Saturation field of competing exchange on a six-coordinated hexagonal net, J = (1, −1, 1)

Spins 1/2 sit on an infinite six-coordinated hexagonal net. Its 3D cell has six sites (A1 to A6), and A6(0,−1,0) is A6 shifted by (0,−1,0) cells. Each cell's 18 bonds form three symmetry classes:
class 1, J₁ = 1: A1–A2, A1–A6(0,−1,0), A2–A4(0,−1,0), A3–A4, A3–A5, A5–A6 (making hexagons)
class 2, J₂ = −1: A1–A3, A1–A3(1,0,0), A2–A5, A2–A5(−1,−1,0), A4–A6(−1,0,0), A4–A6(−1,−1,0) (making chains)
class 3, J₃ = 1: A1–A1(0,0,1), A2–A2(0,0,1), A3–A3(0,0,1), A4–A4(0,0,1), A5–A5(0,0,1), A6–A6(0,0,1) (making chains)
H = Σ J Sᵢ·Sⱼ − h Σ Sᶻᵢ counts each bond once, with ħ = 1. Bound h*, the least h at which the fully polarized state is a ground state.

Bounds are rounded outwards (lower ones down, upper ones up), and a tiny safety margin can shift even round values. Gaps and percentages come from the printed bounds.

Let p₁, p₂, p₃ average the singlet projector Π = 1/4 − S·S by class, and n average ν = 1/2 − Sᶻ. A cell's energy exceeds the polarized state's by −6p₁ + 6p₂ − 6p₃ + 6hn. Since 0 ≤ Πᵢⱼ ≤ νᵢ + νⱼ, and the antiferromagnetic couplings sum to 4 at A1, h* ≤ 4.

Give a magnon, or one flipped spin, the amplitudes u = −1, 1, −1, 0, 1, 0 on A1, A2, A3, A4, A5, A6, changing sign with each step along the third axis. A bond's Π is then (Δu)²/2, and by class Σ(Δu)² is 4 × 1² + 2 × 2² = 12, 0 and 4 × 2² = 16. So h* ≥ (12 + 16)/(2 × 4) = 7/2 = 3.5.

Each of these optimized states lies below the polarized one for h under its entry, by interval arithmetic.
state | h* ≥
twelve unentangled spins, repeated by (1,0,0) (0,1,0) (0,0,2), with n = 0.07 | 3.271
two 12-site clusters, repeated by (1,1,−2) (1,0,0) (0,1,2), with n = 0.08 | 3.274
two 12-site clusters joined by six 4-site gates, repeated by (1,2,0) (1,0,1) (0,0,2), with n = 0.01 | 3.480
A search for compact bound states of two, three or four magnons found none that beats one magnon.

Spread the coefficients of −6p₁ + 6p₂ − 6p₃ + 6hn over a cluster to make an operator W, perhaps with added terms whose weights cancel over equivalent places. If W ≥ 0, then summing its symmetry copies shows that no state lies below the polarized one, so h* ≤ h. Here are four of 38 clusters tried with tuned weights, each the best trade-off of bound and simplicity in its size range:
I, a hexagon: A1, A2, A5, A5(0,0,1), A3(0,0,1), A1(0,0,1)
II, a square with four of its 16 neighbours: A1, A2, A2(0,0,1), A1(0,0,1), A3, A5, A3(0,0,1), A5(0,0,1)
III, a square with eight of its 16 neighbours: A1, A2, A5, A3, A1(0,0,1), A1(0,0,−1), A2(0,0,1), A2(0,0,−1), A3(0,0,1), A3(0,0,−1), A5(0,0,1), A5(0,0,−1)
IV, a class-3 bond with eight of its ten neighbours and four further sites: A1, A1(0,0,1), A2, A2(0,0,1), A6(0,−1,0), A6(0,−1,1), A3, A3(1,0,0), A3(0,0,1), A3(1,0,1), A5, A4(1,0,0), A5(0,0,1), A4(1,0,1)
The table has the best h at which a search by Newton's method certified each, to 0.001, with the number of free weights in brackets.
cluster | sites | equal weights | tuned weights | added pair terms | added three-site terms | gap relative to 3.500 | seconds
I | 6 | 4.501 | 4.001 (2) | 4.001 (6) | 4.001 (18) | 14% | 0.6
II | 8 | 4.001 | none free | none free | none free | 14% | 0.7
III | 12 | 4.251 | 4.001 (3) | 4.001 (9) | not run | 14% | 3
IV | 14 | 4.144 | 4.001 (8) | 3.525 (34) | not run | 0.71% | 14

At h = 4.01, number the sites of I from 1 to 6 and share out these weights evenly:
Π, class 1, total −6: −6 over 1–2, 4–5
Π, class 2, total 6: 6 over 2–3, 5–6
Π, class 3, total −6: −6 over 1–6, 3–4
ν, total 24.06: 12.06 over 1, 4; 6 over 2, 5; 6 over 3, 6
With 1 to 6 flipped spins, W's lowest levels are 0.010, 0.62, 2.5, 4.6, 14, 24. Interval Cholesky factorization proves W ≥ 0.0099 outside the polarized state, where it vanishes, so h* ≤ 4.01. The table's 4.001 comes from a separate certificate at that h, with the weights tuned to seven decimals.

The best upper bound is the table's entry for IV with added pair terms, whose certificate isn't printed. So 3.500 ≤ h* ≤ 3.525. Cluster IV closes 95% of the distance from 4 to 3.500. No state tried beats the single magnon's 3.500, but the bounds leave room for one.